Density-matrix bounds for HSOH as the S–O bond stretches, (4e, 4o)

The model geometry is C1, with these bond lengths in Å: S–O 1.67; O–H1 0.97; S–H2 1.36. Angles: H1–O–S 107°, H2–S–O 99°. Dihedral: H1–O–S–H2 −93°. From there S–O is set to r = 1.4, 1.67, 2, 2.4, 2.8, 3.3 and 4.2 Å, the pieces moving rigidly. At each point H is the Coulomb Hamiltonian of 4 electrons in the 4 natural orbitals of a singlet CASSCF/cc-pVDZ solution, with 11 inner orbitals kept full. This finite model is defined by its integrals in double precision, and its lower bounds say nothing about the continuum.

Orbitals at 1.67 Å (main atomic weights):
1: σ(S–H2); S 3p 54%, H2 1s 41%
2: σ(S–O); O 2p 60%, S 3p 33%
3: σ*(S–O); S 3p 47%, O 2p 27%
4: σ*(S–H2); H2 1s 47%, S 3p 42%

E(r) is H's lowest singlet eigenvalue, in millihartree (mEh) from −473.520 hartree. The correlation energy will mean its depth below the restricted Hartree–Fock solution of H that is reached from Φ, the closed-shell determinant of these orbitals with most weight in that state. How do the lower bounds hold up along this path, and do MP2 or coupled cluster fall below them?

Energy bounds are rounded outwards (lower ones down, upper ones up), and MP2, CCSD and CCSD(T) energies towards E. The bounds' gaps, and the percentages that follow, come from the printed numbers, and are rounded up where marked ≤.

⟨H⟩ is linear in the one- and two-electron density matrices (the moments), so its minimum under conditions that every state obeys is a lower bound, here certified in interval arithmetic. The minimizing moments are called the optimum. With annihilators a, occupations n = a†a and their total N, ⟨B†B⟩ ≥ 0 for any linear combination B of monomials aa (D), a†a† (Q) or a†a (G). For aaa (T1) or a†aa (T2), the three-electron terms cancel in ⟨B†B + BB†⟩ ≥ 0. The moments are spin-invariant, and obey the sum rules ⟨X(N − 4)⟩ = ⟨XS_z⟩ = 0 for X = 1 or a†a.

Full CI gives the trial state Ψ, which is numerically exact, so the gaps below are the lower bounds' own slack.
r | natural occupations | weight of Φ | correlation energy | E ≤
1.4 Å | 1.99 1.98 0.02 0.01 | 0.98 | 30.4 | 37.014
1.67 Å | 1.98 1.97 0.03 0.02 | 0.97 | 40.6 | −40.460
2 Å | 1.98 1.88 0.12 0.02 | 0.93 | 63.5 | −24.682
2.4 Å | 1.97 1.64 0.36 0.03 | 0.81 | 110 | 5.735
2.8 Å | 1.97 1.38 0.62 0.03 | 0.68 | 162 | 20.141
3.3 Å | 1.97 1.17 0.83 0.03 | 0.58 | 215 | 25.954
4.2 Å | 1.97 1.03 0.97 0.03 | 0.51 | 265 | 27.913

Lower bounds, with each gap as a share of the correlation energy:
r | DQ | DQG | DQG+T1 | DQG+T1+T2
1.4 Å | 26.19 (36%) | 36.701 (1.0%) | 37.011 (0.0099%) | 37.013 (≤ 0.0033%)
1.67 Å | −60.6 (50%) | −41.104 (1.6%) | −40.472 (0.030%) | −40.461 (≤ 0.0025%)
2 Å | −46.5 (34%) | −25.747 (1.7%) | −24.708 (0.041%) | −24.683 (≤ 0.0016%)
2.4 Å | −17.2 (21%) | 4.558 (1.1%) | 5.712 (0.021%) | 5.734 (≤ 0.00091%)
2.8 Å | −5.1 (16%) | 19.199 (0.58%) | 20.127 (0.0086%) | 20.139 (≤ 0.0013%)
3.3 Å | −1.5 (13%) | 25.353 (0.28%) | 25.947 (0.0033%) | 25.953 (≤ 0.00047%)
4.2 Å | −2.1 (11%) | 27.621 (0.11%) | 27.911 (≤ 0.00076%) | 27.912 (≤ 0.00038%)
mean seconds | 0.02 | 0.03 | 0.04 | 0.1

Next is the DQG optimum, uncertified. An eigenvalue is the least value of a condition's mean square over B with coefficients of norm 1 (– if above −10⁻⁵).
r | DQG gap | largest difference from Ψ's occupations | T1 eigenvalue | T2 eigenvalue | gap closed by T1
1.4 Å | 0.313 | 0.0002 | −0.00059 | −0.0010 | 99.0%
1.67 Å | 0.644 | 0.0010 | −0.0016 | −0.0028 | 98%
2 Å | 1.065 | 0.0013 | −0.0032 | −0.0056 | 98%
2.4 Å | 1.177 | 0.0015 | −0.0043 | −0.0073 | 98%
2.8 Å | 0.942 | 0.0052 | −0.0047 | −0.0079 | 99%
3.3 Å | 0.601 | 0.0080 | −0.0048 | −0.0080 | 99%
4.2 Å | 0.292 | 0.0090 | −0.0046 | −0.0078 | 99.3%

At 1.67 Å, Ψ has the leading weights |2200⟩ 0.972, |2020⟩ 0.014, |0202⟩ 0.0087 (digits are occupations of that point's natural orbitals, in order). The DQG optimum violates T1, for example on orbitals 1 [σ(S–H2)], 2 [σ(S–O)], 3 [σ*(S–O)] and 4 [σ*(S–H2)]. Take B₁ = a₃↓a₃↑a₁↑, B₂ = a₄↓a₄↑a₁↑ and B₃ = a₄↑a₃↓a₂↑ (braces are anticommutators).
rounded mean of | Ψ | DQG
{B₁†, B₁} = n₁↑n₃↑n₃↓ + (1−n₁↑)(1−n₃↑)(1−n₃↓) = 1 − n₁↑ − n₃↑ − n₃↓ + n₁↑n₃↑ + n₁↑n₃↓ + n₃↑n₃↓ | 0.0236 | 0.0227
{B₂†, B₂} = n₁↑n₄↑n₄↓ + (1−n₁↑)(1−n₄↑)(1−n₄↓) | 0.0013 | 0.0017
{B₃†, B₃} = n₂↑n₃↓n₄↑ + (1−n₂↑)(1−n₃↓)(1−n₄↑) | 0.0013 | 0.0008
{B₁†, B₂} = [n₁↑ + (1−n₁↑)]a†₃↑a†₃↓a₄↓a₄↑ = a†₃↑a†₃↓a₄↓a₄↑ | 0.0020 | 0.0046
{B₁†, B₃} = −[n₃↓ + (1−n₃↓)]a†₁↑a†₃↑a₄↑a₂↑ = −a†₁↑a†₃↑a₄↑a₂↑ | 0.0012 | 0.0026
{B₂†, B₃} = −[n₄↑ + (1−n₄↑)]a†₁↑a†₄↓a₃↓a₂↑ = −a†₁↑a†₄↓a₃↓a₂↑ | −0.0011 | −0.0012
For B = B₁ − 3B₂ − 3B₃, the last column gives ⟨B†B + BB†⟩ = 0.0227 + 9×0.0017 + 9×0.0008 − 6×0.0046 − 6×0.0026 − 18×0.0012 = −0.0196, against 0.0080 in Ψ. Alone, this 3×3 block gives E ≥ −40.799, closing 47% of the gap.

At 2.4 Å, where the DQG gap is largest in mEh, Ψ has the leading weights |2200⟩ 0.811, |2020⟩ 0.176, |0202⟩ 0.0099. The DQG optimum violates T1, for example on orbitals 1 [σ(S–H2)], 2 [σ(S–O)], 3 [σ*(S–O)] and 4 [σ*(S–H2)]. Take B₁ = a₄↑a₂↓a₂↑ and B₂ = a₃↑a₂↑a₁↓.
rounded mean of | Ψ | DQG
{B₁†, B₁} = n₂↑n₂↓n₄↑ + (1−n₂↑)(1−n₂↓)(1−n₄↑) = 1 − n₂↑ − n₂↓ − n₄↑ + n₂↑n₂↓ + n₂↑n₄↑ + n₂↓n₄↑ | 0.1858 | 0.1844
{B₂†, B₂} = n₁↓n₂↑n₃↑ + (1−n₁↓)(1−n₂↑)(1−n₃↑) | 0.0006 | 0.0000
{B₁†, B₂} = −[n₂↑ + (1−n₂↑)]a†₂↓a†₄↑a₃↑a₁↓ = −a†₂↓a†₄↑a₃↑a₁↓ | −0.0090 | −0.0147
In the last column B₂ has a mean square of about zero, which by Cauchy–Schwarz leaves no room for such a cross term. For B = B₁ + 8B₂, ⟨B†B + BB†⟩ = 0.1844 + 64×0.0000 − 16×0.0147 = −0.0508, against 0.0802 in Ψ. Alone, this 2×2 block gives E ≥ 4.904, closing 29% of the gap.

At 4.2 Å, Ψ has the leading weights |2200⟩ 0.508, |2020⟩ 0.478, |0202⟩ 0.0064. The DQG optimum violates T1, for example on orbitals 1 [σ(S–H2)], 2 [σ(S–O)], 3 [σ*(S–O)] and 4 [σ*(S–H2)]. Take B₁ = a₄↑a₃↓a₃↑ and B₂ = a₃↑a₂↑a₁↓.
rounded mean of | Ψ | DQG
{B₁†, B₁} = n₃↑n₃↓n₄↑ + (1−n₃↑)(1−n₃↓)(1−n₄↑) = 1 − n₃↑ − n₃↓ − n₄↑ + n₃↑n₃↓ + n₃↑n₄↑ + n₃↓n₄↑ | 0.5144 | 0.5153
{B₂†, B₂} = n₁↓n₂↑n₃↑ + (1−n₁↓)(1−n₂↑)(1−n₃↑) | 0.0009 | 0.0000
{B₁†, B₂} = [n₃↑ + (1−n₃↑)]a†₃↓a†₄↑a₂↑a₁↓ = a†₃↓a†₄↑a₂↑a₁↓ | −0.0166 | −0.0225
In the last column B₂ has a mean square of about zero, which by Cauchy–Schwarz leaves no room for such a cross term. For B = B₁ + 15B₂, ⟨B†B + BB†⟩ = 0.5153 + 225×0.0000 − 30×0.0225 = −0.1597, against 0.2189 in Ψ. Alone, this 2×2 block gives E ≥ 27.718, closing 33% of the gap.

MP2, CCSD (iterated from the CISD amplitudes) and CCSD(T) are floating-point values for the same H, on the restricted Hartree–Fock solution that Φ relaxes to. A value below a lower bound is marked with the first rung that shows it. Unmarked values lie above E.
r | HOMO–LUMO gap (hartree) | MP2 | CCSD | CCSD(T)
1.4 Å | 1.08 | 46.7 | 37.024 | 37.016
1.67 Å | 1.05 | −26.2 | −40.433 | −40.451
2 Å | 0.65 | 1.5 | −24.607 | −24.656
2.4 Å | 0.41 | 55.7 | 5.817 | 5.743
2.8 Å | 0.29 | 90.1 | 20.163 | 20.093 < DQG+T1
3.3 Å | 0.21 | 97.2 | 25.902 < DQG+T1 | 25.849 < DQG+T1
4.2 Å | 0.14 | 42.3 | 27.793 < DQG+T1 | 27.768 < DQG+T1
CCSD(T) is below this H's exact energy at 2.8 Å, 3.3 Å and 4.2 Å, at 4.2 Å by at least 27.912 − 27.768 = 0.144 mEh (0.054% of the correlation energy). CCSD is below this H's exact energy at 3.3 Å and 4.2 Å, at 4.2 Å by at least 27.912 − 27.793 = 0.119 mEh (0.045% of the correlation energy).

One point's lower bound and another's upper bound enclose E(4.2 Å) − E(1.67 Å), which the trial energies put at 68.373.
conditions | at least | at most | width over that
DQG | 27.621 − (−40.460) = 68.081 | 27.913 − (−41.104) = 69.017 | 1.4%
DQG+T1 | 27.911 − (−40.460) = 68.371 | 27.913 − (−40.472) = 68.385 | 0.020%
DQG+T1+T2 | 27.912 − (−40.460) = 68.372 | 27.913 − (−40.461) = 68.374 | 0.0029%
DQG proves that 1.67 Å is the lowest of these points in this orbital space, whereas DQ cannot rule out 2 Å.